Casimir inequalities for a spin-(½, 1, ½) Heisenberg strip with three sites, one triangle and one square per cell

Each cell n ∈ ℤ has spins aₙ, bₙ and cₙ of lengths ½, 1 and ½ (ħ = 1), and

H = Σₙ [3 (aₙ·bₙ + bₙ·cₙ + cₙ·aₙ₊₁) + 2 (aₙ·cₙ + bₙ·bₙ₊₁)].

Bound the ground-state energy per cell, e, in exact rationals by adding angular momenta.

Bounds and percentage ranges are rounded outwards (lower ends down, upper ends up), but a fraction's decimal after ≈ is rounded to the nearest. The gap and percentages come from the printed bounds.

Averaged over n, let x = ⟨aₙ·bₙ + bₙ·cₙ⟩/2, y = ⟨aₙ·cₙ⟩, z = ⟨bₙ·bₙ₊₁⟩ and u = ⟨cₙ·aₙ₊₁⟩, so that e = 6x + 2y + 2z + 3u. A block here is two groups of spins, with one coupling inside each and one between them. The pairs in a group of total length A add up to [A(A + 1) − Σs(s + 1)]/2, and groups of lengths A ≥ B have a scalar product in [−B(A + 1), AB]. A block's lowest level, averaged over its images under the lattice's symmetries, is a linear inequality on the means, and a linear program combines these.

Single bonds give x ≥ −1, y ≥ −3/4, z ≥ −2 and u ≥ −3/4, so e ≥ −6 − 3/2 − 4 − 9/4 = −55/4 = −13.75.

Blocks of three spins:
- With a₁ + c₁ of length 0 or 1, b₁·(a₁ + c₁) + 2 a₁·c₁ is at least 0 − 3/2 = −3/2 or −2 + 1/2 = −3/2, so x + y ≥ −3/4 (the last optimum had −7/4).
- c₁·(b₁ + a₂) ≥ −½×(3/2 + 1), so x + u ≥ −5/4 (was −7/4).
- b₂·(b₁ + b₃) ≥ −1×(2 + 1), so z ≥ −3/2 (was −2).
Then e = x + 2(x + y) + 3(x + u) + 2z ≥ −1 − 3/2 − 15/4 − 3 = −37/4 = −9.25. An optimal point is x = −1, y = 1/4, z = −3/2, u = −1/4.

Blocks of four spins:
- b₂·(b₁ + a₂ + b₃) ≥ −1×(5/2 + 1), so x + 2z ≥ −7/2 (was −4).
Then e = 2(x + y) + (x + 2z) + 3(x + u) ≥ −3/2 − 7/2 − 15/4 = −35/4 = −8.75. An optimal point is x = −1/2, y = −1/4, z = −3/2, u = −3/4. Such blocks of five or six gain nothing in x, y, z and u alone.

Bring in the uncoupled p = ⟨bₙ·aₙ₊₁ + cₙ·bₙ₊₁⟩/2 and q = ⟨aₙ·bₙ₊₁ + bₙ·cₙ₊₁⟩/2, which must cancel in the end:
- With a₂ + b₂ of length ½ or 3/2, 3 (a₂ + b₂)·(b₁ + c₂ + b₃) + 7 a₂·b₂ is at least −21/4 − 7 = −49/4 or −63/4 + 7/2 = −49/4, so 10x + 3y + 6z + 3p + 3q ≥ −49/4.
- With a₁ + c₁ of length 0 or 1, −b₂·(a₁ + c₁) + a₁·c₁ is at least 0 − 3/4 = −3/4 or −1 + 1/4 = −3/4, so y − p − q ≥ −3/4.
Then e = (1/3)(10x + 3y + 6z + 3p + 3q) + (8/3)(x + u) + (y − p − q) + (1/3)u ≥ −49/12 − 10/3 − 3/4 − 1/4 = −101/12 ≈ −8.4167. An optimal point is x = −1/2, y = −7/36, z = −25/18, u = −3/4, p = 1/2, q = 1/18.

Bring in the uncoupled r = ⟨bₙ·bₙ₊₂⟩, which must cancel in the end:
- With b₁ + a₂ + c₂ + b₃ of length 0, 1, 2 or 3, 3 b₂·(b₁ + a₂ + c₂ + b₃) + b₁·a₂ + b₁·c₂ + b₁·b₃ + a₂·c₂ + a₂·b₃ + c₂·b₃ is at least 0 − 11/4 = −11/4, −6 − 7/4 = −31/4, −9 + 1/4 = −35/4 or −12 + 13/4 = −35/4, so 6x + y + 6z + 2p + 2q + r ≥ −35/4.
- b₁·b₃ ≤ 1×1, so r ≤ 1.
Then e = (x + y) + (1/3)(6x + y + 6z + 2p + 2q + r) + 3(x + u) + (2/3)(y − p − q) − (1/3)r ≥ −3/4 − 35/12 − 15/4 − 1/2 − 1/3 = −33/4 = −8.25. An optimal point is x = −1, y = 1/4, z = −1, u = −1/4, p = 1/2, q = 1/2, r = 1.

All two-group blocks of up to six among seven consecutive spins (ordered a₁, b₁, c₁, a₂, …), with 12 unknowns, stay at −33/4. The uncoupled p, q and r were picked with hindsight, by trying subsets of the means in this program's certificate.

From above, take products of blocks in which two groups at full length are coupled to their least total spin. The projection theorem gives the moments, and a bond between blocks has their product. Periods of 1, 2 and 3 cells were searched.
- Single spins, repeated every two cells: point a₁, c₁, b₂ up and b₁, a₂, c₂ down. Then x = −1/2, y = 1/4, z = −1 and u = −1/4, so e ≤ −21/4 = −5.25.
- Pairs: nothing lower was found.
- Up to five spins, repeated every two cells: couple b₁ + a₂ (spin 3/2) with c₁ to total spin 1, pointing down, so that ⟨b₁·c₁⟩ = −5/6, ⟨c₁·a₂⟩ = −5/12, ⟨bᶻ₁⟩ = −5/6, ⟨aᶻ₂⟩ = −5/12 and ⟨cᶻ₁⟩ = 1/4; likewise b₂ + a₃ with c₂, pointing up. Then x = (−2×25/72 − 2×5/6)/4 = −85/144, y = 5/48, z = −25/36 and u = −5/12, so e ≤ −215/36 ≈ −5.9722.

Numerically, weighted clusters of 11 spins certify e ≥ −7.629 (0.7 s for the best cluster tried), and a matrix-product state of bond dimension 32 certifies e ≤ −7.430 (2 s). The gap between the rational bounds −33/4 and −215/36 is 2.28, about 31% of |e| ≈ 7.430. By the numerical bounds, the rational lower bound's own error is 27 to 36% of that gap.

The matrix-product state has x = −0.716, y = 0.179, z = −1.056, u = −0.460, p = 0.424, q = 0.321 and r = 0.568 (uncertified). Its excess over −33/4 is the sum of each inequality's slack times its multiplier:

inequality | slack | multiplier | product
x + y ≥ −3/4 | 0.213 | 1 | 0.213
6x + y + 6z + 2p + 2q + r ≥ −35/4 | 0.355 | 1/3 | 0.118
x + u ≥ −5/4 | 0.074 | 3 | 0.222
y − p − q ≥ −3/4 | 0.184 | 2/3 | 0.123
r ≤ 1 | 0.432 | 1/3 | 0.144

These products, from the rounded means, add up to 0.820.

With coupling J on the x and u bonds, e = 2Jx + 2y + 2z + Ju. Keep to coupled pairs. Other blocks then matter too:
- c₁·(a₁ + a₂) ≥ −½×(1 + 1), so y + u ≥ −1.
- b₂·(b₁ + a₂ + c₂ + b₃) ≥ −1×(3 + 1), so x + z ≥ −2.

J | optimal x, y, z, u | e ≥
0 to 2/3 | 0, −3/4, −3/2, −1/4 | −9/2 − (1/4)J
2/3 to 4 | −1/2, −1/4, −3/2, −3/4 | −7/2 − (7/4)J
4 to 8 | −1, 1/4, −1, −1/4 | −3/2 − (9/4)J